14 s and d bosons between the U(5), O(6) and SU(3) limits: the lowest L = 4 level

In the interacting boson model of a nucleus, 14 bosons occupy one s and five d states. With n_d the number of d bosons, d̃_m = (−1)^m d_(−m) and T_k = [d† × d̃] coupled to rank k,
H = 50 n_d − Q·Q − T₄·T₄, Q = d†s + s†d̃ − 0.4 (√7/2) T₂,
in units of the quadrupole strength. Bound E, the lowest energy with angular momentum L = 4.

Bounds are rounded outwards (lower ones down, upper ones up), and gaps come from the printed numbers. In the pair matrices, diagonal elements are rounded down, and the others away from zero.

Q = 0.6 Q′ + 0.4 Q″ mixes generators of O(6) and SU(3), so Q·Q = 0.6 Q′·Q′ + 0.4 Q″·Q″ − 0.42 T₂·T₂. In the labels σ of O(6) and τ of O(5), Q′·Q′ = σ(σ + 4) − τ(τ + 3), while Q″·Q″ = C/2 − 3L(L + 1)/8 with the SU(3) Casimir C = λ² + μ² + λμ + 3λ + 3μ, and T₂·T₂ = [4n_d(n_d + 5) − 4τ(τ + 3) + L(L + 1)]/14. Also T₄·T₄ = 18n_d(n_d + 5)/35 − [3τ(τ + 3) + L(L + 1)]/14. So at L = 4, H = f − 0.6 σ(σ + 4) − 0.2 C, with f = (1681/35) n_d − (69/175) n_d² + (243/350) τ(τ + 3) + 176/35, and E is at least the sum of the parts' minima. This L allows τ = 2, 3, 4, 5, 6, … with n_d = τ, τ + 2, …, and f is least at n_d = 2, τ = 2. With σ ≤ 14 and C ≤ 28·31 (at λ = 28, μ = 0), E ≥ 18629/175 − 151.2 − 173.6 ≥ −218.35. The first two parts both conserve τ, and together are tridiagonal in n_d, since σ(σ + 4) = 14·18 − P†P with P = d̃·d̃ − s². At τ = 2 the diagonal is (6029/175, 19491/175, 34081/175, 49799/175, 13329/35, 84619/175, 103721/175) and the off-diagonal −0.6·(√2376, √3960, √4368, √3600, √2040, √456), with no eigenvalue below 23.63. Next, τ = 3 has none below 62.34, τ = 4 none below 103.32 and τ = 5 none below 146.41, nor do the remaining τ. So E ≥ 23.63 − 173.6 ≥ −149.97.

H is also a sum over 91 pairs, once one-body terms are shared among 13 partners. On the pair states (s², d²) of spin 0, (sd, d²) of spin 2 and d² of spin 4, the pair Hamiltonian, rounded so that its lowest eigenvalues can only fall, is [−0.7693, −4.4722; −4.4722, 3.0584], [1.2246, 1.4967; 1.4967, 6.3098] and 7.0298, with lowest eigenvalues ≥ −3.72, 0.8167 and 7.0298. So E ≥ 91·(−3.72) ≥ −338.52. Fixing ⟨L·L⟩ = 20 gives −161.66. That optimum is no state, since its unrounded moments give ⟨|d†s − s†d̃|²⟩ ≈ −126 and ⟨T₃·T₃⟩ ≈ −11.

Squares of one-body operators can't be negative, so they can be subtracted from H first, as can any multiple of L·L − 20, which vanishes in this sector. The best choice, rounded, is O₁†·O₁ + 0.892 (L·L − 20), with O₁ = −0.55 d†s + 1.16 s†d̃ + 0.21 (√7/2) T₂. The pair matrices become [−0.8059, −1.619; −1.619, 12.7618], [−0.865, 1.2571; 1.2571, 10.8487] and −0.9965, with lowest eigenvalues ≥ −0.9965, −0.9984 and −0.9965. So E ≥ 91·(−0.9984) ≥ −90.86. Unrounded, the bound is −90.71. Reoptimized, it falls to −124.11 without the squares of rank 2, while any other one kind can be left out to these digits.

The lowest L = 4 states of the three symmetry limits, and diagonalization (508 states), give upper bounds. The relaxations' moments are uncertified.
source | bound on E | ⟨n_d⟩ | ⟨n_d²⟩ | ⟨Q·Q⟩ | ⟨T₄·T₄⟩
U(5) vibrator | ≤ −14.34 | 2.00 | 4.00 | 110.72 | 3.63
O(6) γ-soft rotor | ≤ 36.49 | 6.40 | 44.54 | 247.72 | 35.79
SU(3) rotor | ≤ 114.28 | 9.11 | 86.23 | 280.22 | 61.06
diagonalization | ≤ −56.25 | 3.22 | 12.31 | 206.47 | 10.71
with squares (40 ms) | ≥ −90.71 | 1.86 | 9.61 | 176.49 | 7.14
pairs and L·L (30 ms) | ≥ −161.66 | 2.32 | 32.53 | 252.72 | 25.11
So −90.71 ≤ E ≤ −56.25, with the lower bound from the unrounded squares, which aren't printed. Relative to the quadrupole energy 206.47, the gaps are 79% for the separate Casimirs, 45% for the tridiagonal bound, 51% for pairs with ⟨L·L⟩ fixed and 17% with squares. Those last two fix only the mean of L·L, and mixing 5/203 of the true L = 28 level into the L = 0 one meets that at the energy (5/203)·639.72 + (198/203)·(−105.11) ≈ −86.76, which no positivity condition could exclude.

Two lower bounds and the upper bound, for even L up to 8:
L | tridiagonal | with squares | E ≤
0 | −224.86 | −108.25 | −105.11
2 | −189.75 | −103.17 | −83.91
4 | −149.97 | −90.71 | −56.25
6 | −105.73 | −71.05 | −22.59
8 | −57.21 | −44.16 | 16.47
E(2) − E(0) lies between 1.94 and 24.34, and the ratio [E(4) − E(0)]/[E(2) − E(0)] between 0.67 and 25.19.